Young-diagram inequalities for an SU(3) strip with two sites, one triangle and five squares per cell

For each n ∈ ℤ, the sites aₙ and bₙ have three states (colours), P swaps two sites, and

H = Σₙ [P(aₙ, aₙ₊₁) + P(aₙ, bₙ₊₁) + P(bₙ, aₙ₊₂) + P(aₙ, aₙ₊₂) + P(bₙ, bₙ₊₂)].

Bound the ground-state energy per cell, e, in exact rationals.

Bounds are rounded outwards (lower ones down, upper ones up), but values after ≈ are rounded to the nearest. The gap and percentages come from the printed bounds.

Averaged over n, let x = ⟨P(aₙ, aₙ₊₁)⟩, y = ⟨P(aₙ, bₙ₊₁) + P(bₙ, aₙ₊₂)⟩/2, z = ⟨P(aₙ, aₙ₊₂)⟩ and u = ⟨P(bₙ, bₙ₊₂)⟩, so that e = x + 2y + z + u. A block here is two groups of sites, with one coupling inside each and one between them. The sum P(A) of all swaps in a group equals Σ(column − row) over the boxes of its Young diagram, which has at most three rows and is written by row lengths. The swaps across are P(A; B) = P(A ∪ B) − P(A) − P(B), and α⊗β → γ gives the diagrams of A, B and A ∪ B. A block's lowest level, averaged over its images under the lattice's symmetries, is a linear inequality on the means, and a linear program combines these.

Single bonds give x ≥ −1, y ≥ −1, z ≥ −1 and u ≥ −1, so e ≥ −1 − 2 − 1 − 1 = −5. Such blocks of three gain nothing in x, y, z and u alone.

Blocks of four sites:
- P(b₁, a₂; a₃, b₃) is least for [11]⊗[2] → [211], at −2 + 1 − 1 = −2, tied with [2]⊗[11] → [211] and [2]⊗[2] → [22], so x + 2y + u ≥ −2 (the last optimum had −4).
- P(a₁, a₄; a₂, a₃) is least for [11]⊗[2] → [211], at −2 + 1 − 1 = −2, tied with [2]⊗[11] → [211] and [2]⊗[2] → [22], so x + z ≥ −1 (was −2).
- P(a₁, b₄; b₂, a₃) is least for [11]⊗[2] → [211], at −2 + 1 − 1 = −2, tied with [2]⊗[11] → [211] and [2]⊗[2] → [22], so 2y + z + u ≥ −2 (was −4).
Then e = (1/2)(x + 2y + u) + (1/2)(x + z) + (1/2)(2y + z + u) ≥ −1 − 1/2 − 1 = −5/2 = −2.5. An optimal point is x = −1/2, y = −1/3, z = −1/2, u = −5/6. Such blocks of five gain nothing in x, y, z and u alone.

Blocks of up to six sites:
- P(a₁, b₁, a₂, a₄, b₄; a₃) is least for [32]⊗[1] → [321], at 0 − 2 = −2, tied with [41]⊗[1] → [411], so 2x + 2y + z ≥ −2 (was −13/6).
- P(a₁, b₁, a₂, a₄, a₅; a₃) is least for [32]⊗[1] → [321], at 0 − 2 = −2, tied with [41]⊗[1] → [411], so 2x + y + 2z ≥ −2 (was −7/3).
- P(a₁, b₁, a₂, b₄, a₅; a₃) is least for [32]⊗[1] → [321], at 0 − 2 = −2, tied with [41]⊗[1] → [411], so x + 2y + 2z ≥ −2 (was −13/6).
- P(b₁, a₂, a₅, b₅; b₃) is least for [22]⊗[1] → [221], at −2 − 0 = −2, tied with [31]⊗[1] → [311], so y + u ≥ −1 (was −7/6).
Then e = (1/5)(2x + 2y + z) + (1/5)(2x + y + 2z) + (1/5)(x + 2y + 2z) + (y + u) ≥ −2/5 − 2/5 − 2/5 − 1 = −11/5 = −2.2. An optimal point is x = −2/5, y = −2/5, z = −2/5, u = −3/5.

All two-group blocks of up to six among nine consecutive sites (ordered a₁, b₁, a₂, …), with 12 unknowns, stay at −11/5.

From above, take products of antisymmetrized blocks. A swap is −1 inside one, and between blocks its mean is the chance of equal colours. Periods of 1, 2, 3 and 4 cells were searched.
- Single sites, repeated every three cells: give colour 1 to a₁, b₁, colour 2 to a₂, b₂ and colour 3 to a₃, b₃. Then x = 0, y = 0, z = 0 and u = 0, so e ≤ 0.
- Pairs, repeated every three cells: antisymmetrize b₁b₃ in colours {1, 2} and a₂a₃ in colours {2, 3}; give colour 1 to a₁ and colour 3 to b₂. Then x = (2×0 − 1)/3 = −1/3, y = (2×0 + 4×1/4)/6 = 1/6, z = (2×0 + 1/2)/3 = 1/6 and u = (−1 + 2×0)/3 = −1/3, so e ≤ −1/6 ≈ −0.1667.
- Up to three sites, repeated every three cells: antisymmetrize a₁a₂a₃ in a singlet and b₁b₃b₅ in a singlet. Then x = (−2×1 + 1/3)/3 = −5/9, y = 1/3, z = (−1 + 2×1/3)/3 = −1/9 and u = (−2×1 + 1/3)/3 = −5/9, so e ≤ −5/9 ≈ −0.5556.

Numerically, weighted clusters of 9 sites certify e ≥ −1.976 (2 s), and a matrix-product state of bond dimension 32 certifies e ≤ −1.190 (3 s). The gap between the rational bounds −11/5 and −5/9 is 1.644, about 58% of the best upper bound's depth below the infinite-temperature energy of 5/3.

The matrix-product state has x = −0.397, y = −0.096, z = −0.149 and u = −0.451 (uncertified).

With coupling J on the u bonds, e = x + 2y + z + Ju. The inequalities above give:

J | optimal x, y, z, u | e ≥
0 to 2/3 | 0, −1, 0, 0 | −2
2/3 to 3/2 | −2/5, −2/5, −2/5, −3/5 | −8/5 − (3/5)J
3/2 to 4 | −4/5, 0, −1/5, −1 | −1 − J